The order of the levels of the Gaussian well

In the continuum in three dimensions, H = −∇² + V(r) (ħ = 1, mass ½), with V(r) = −150e^(−r²). A level's label starts with its number of radial nodes plus one. In what order do the lowest levels come, and how short a proof does each step have?

Bounds are rounded outwards (lower ones down, upper ones up), and each staircase's heights away from the curve that it bounds, sometimes with an extra margin. Gaps between levels come from the printed numbers.

At a fixed energy ε, the reduced radial function obeys w″ = Qw, with Q = ℓ(ℓ + 1)/r² + (V − ε). By Sturm's theorem its zeros count the sector's levels below ε, and raising Q can only remove zeros. So a staircase above Q can prove that one level is below ε, and a staircase below Q that the next is above. The table lists consecutive levels from a validated integration, with the running number of states, not counting spin. It then gives the gap to the next level, between the middles of their intervals and relative to the lower one's binding energy, a separating ε, and the fewest steps found for the two staircases, with at most 60 each and round radii.

level | E between | states | gap | ε | steps
1s | −115.2 and −115.1 | 1 | 19% | −104 | 4 + 2
1p | −93.29 and −93.28 | 4 | 21% | −84 | 8 + 5
2s | −74.12 and −74.11 | 5 | 2.1% | – | none found
1d | −72.56 and −72.55 | 10 | 23% | −64 | 8 + 8
2p | −55.68 and −55.67 | 13 | 4.7% | −54 | 58 + 45
1f | −53.06 and −53.05 | 20 | 24% | −47 | 10 + 9
3s | −40.20 and −40.19 | 21 | 3.9% | – | none found
2d | −38.62 and −38.61 | 26 | 9.7% | −36 | 33 + 33
1g | −34.89 and −34.88 | 35 | – | – | –

Three of these pairs of staircases are written out below. On a step of height ±k², let a be k times its length. Then y = w′/w becomes k(y + k tanh a)/(k + y tanh a) for +k², and k(y − k tan a)/(k + y tan a) for −k². w starts at zero, and the last step adds a zero if it's entered with y < −k. A wall is an infinitely high step, which starts w at zero or ends the count. Each row gives the radius where a step ends, its height (proved in interval arithmetic), a, the new y and the zeros so far. The proof itself uses unrounded a and y.

For 1p < −84, Q = 2/r² + 84 − 150e^(−r²), and a staircase above Q must give at least one zero:
r | height | a | y | zeros
0.098 | wall | – | ∞ | 0
0.18 | 143.7 | 0.9830 | 15.89 | 0
0.26 | 0.6 | 0.06197 | 7.023 | 0
0.48 | −26.4 | 1.130 | −0.9947 | 0
0.58 | −17.2 | 0.4147 | −3.154 | 0
0.71 | −2.6 | 0.2096 | −5.988 | 0
0.98 | 28.7 | 1.446 | 2743 | 1
∞ | 84.3 | – | k ≈ 9.182 | 1

For 2s > −84, Q = 84 − 150e^(−r²), and a staircase below Q must give at most one zero:
r | height | a | y | zeros
0.47 | −66.1 | 3.821 | 10.06 | 1
0.6 | −36.3 | 0.7832 | 1.526 | 1
0.7 | −20.7 | 0.4550 | −0.6013 | 1
0.82 | −7.9 | 0.3373 | −1.716 | 1
∞ | 7.4 | – | k ≈ 2.720 | 1

For 1d < −64, Q = 6/r² + 64 − 150e^(−r²), and a staircase above Q must give at least one zero:
r | height | a | y | zeros
0.18 | wall | – | ∞ | 0
0.285 | 104 | 1.071 | 12.91 | 0
0.38 | −0.4 | 0.06008 | 5.778 | 0
0.6 | −23.9 | 1.076 | −1.026 | 0
0.71 | −14.7 | 0.4217 | −3.122 | 0
0.84 | −1.5 | 0.1592 | −5.617 | 0
1.1 | 24.3 | 1.282 | −59.19 | 0
∞ | 64.8 | – | k ≈ 8.050 | 1

For 2p > −64, Q = 2/r² + 64 − 150e^(−r²), and a staircase below Q must give at most one zero:
r | height | a | y | zeros
0.12 | 55 | 0.8899 | 10.43 | 0
0.195 | −27.9 | 0.3962 | 4.501 | 0
0.6 | −52.4 | 2.932 | 6.965 | 1
0.69 | −35.1 | 0.5332 | 2.047 | 1
0.78 | −25 | 0.4500 | −0.3071 | 1
0.87 | −14.4 | 0.3415 | −1.705 | 1
1 | −3.8 | 0.2534 | −2.857 | 1
∞ | 10.8 | – | k ≈ 3.286 | 1

For 1f < −47, Q = 12/r² + 47 − 150e^(−r²), and a staircase above Q must give at least one zero:
r | height | a | y | zeros
0.225 | wall | – | ∞ | 0
0.33 | 141.5 | 1.249 | 14.03 | 0
0.41 | 22.7 | 0.3812 | 7.611 | 0
0.49 | −8.4 | 0.2319 | 4.276 | 0
0.69 | −20.9 | 0.9143 | −0.7490 | 0
0.79 | −14.1 | 0.3755 | −2.419 | 0
0.9 | −4.9 | 0.2435 | −4.076 | 0
1.05 | 8.1 | 0.4269 | −6.924 | 0
1.6 | 40.1 | 3.483 | 6.606 | 1
∞ | 48.7 | – | k ≈ 6.979 | 1

For 3s > −47, Q = 47 − 150e^(−r²), and a staircase below Q must give at most two zeros:
r | height | a | y | zeros
0.39 | −104 | 3.977 | 9.221 | 1
0.5 | −82 | 0.9961 | −1.851 | 1
0.71 | −70 | 1.757 | 19.58 | 2
0.81 | −44 | 0.6633 | 4.353 | 2
0.89 | −31 | 0.4454 | 1.234 | 2
0.96 | −21 | 0.3208 | −0.2646 | 2
1.05 | −13 | 0.3245 | −1.515 | 2
1.2 | −3 | 0.2598 | −2.574 | 2
∞ | 11 | – | k ≈ 3.317 | 2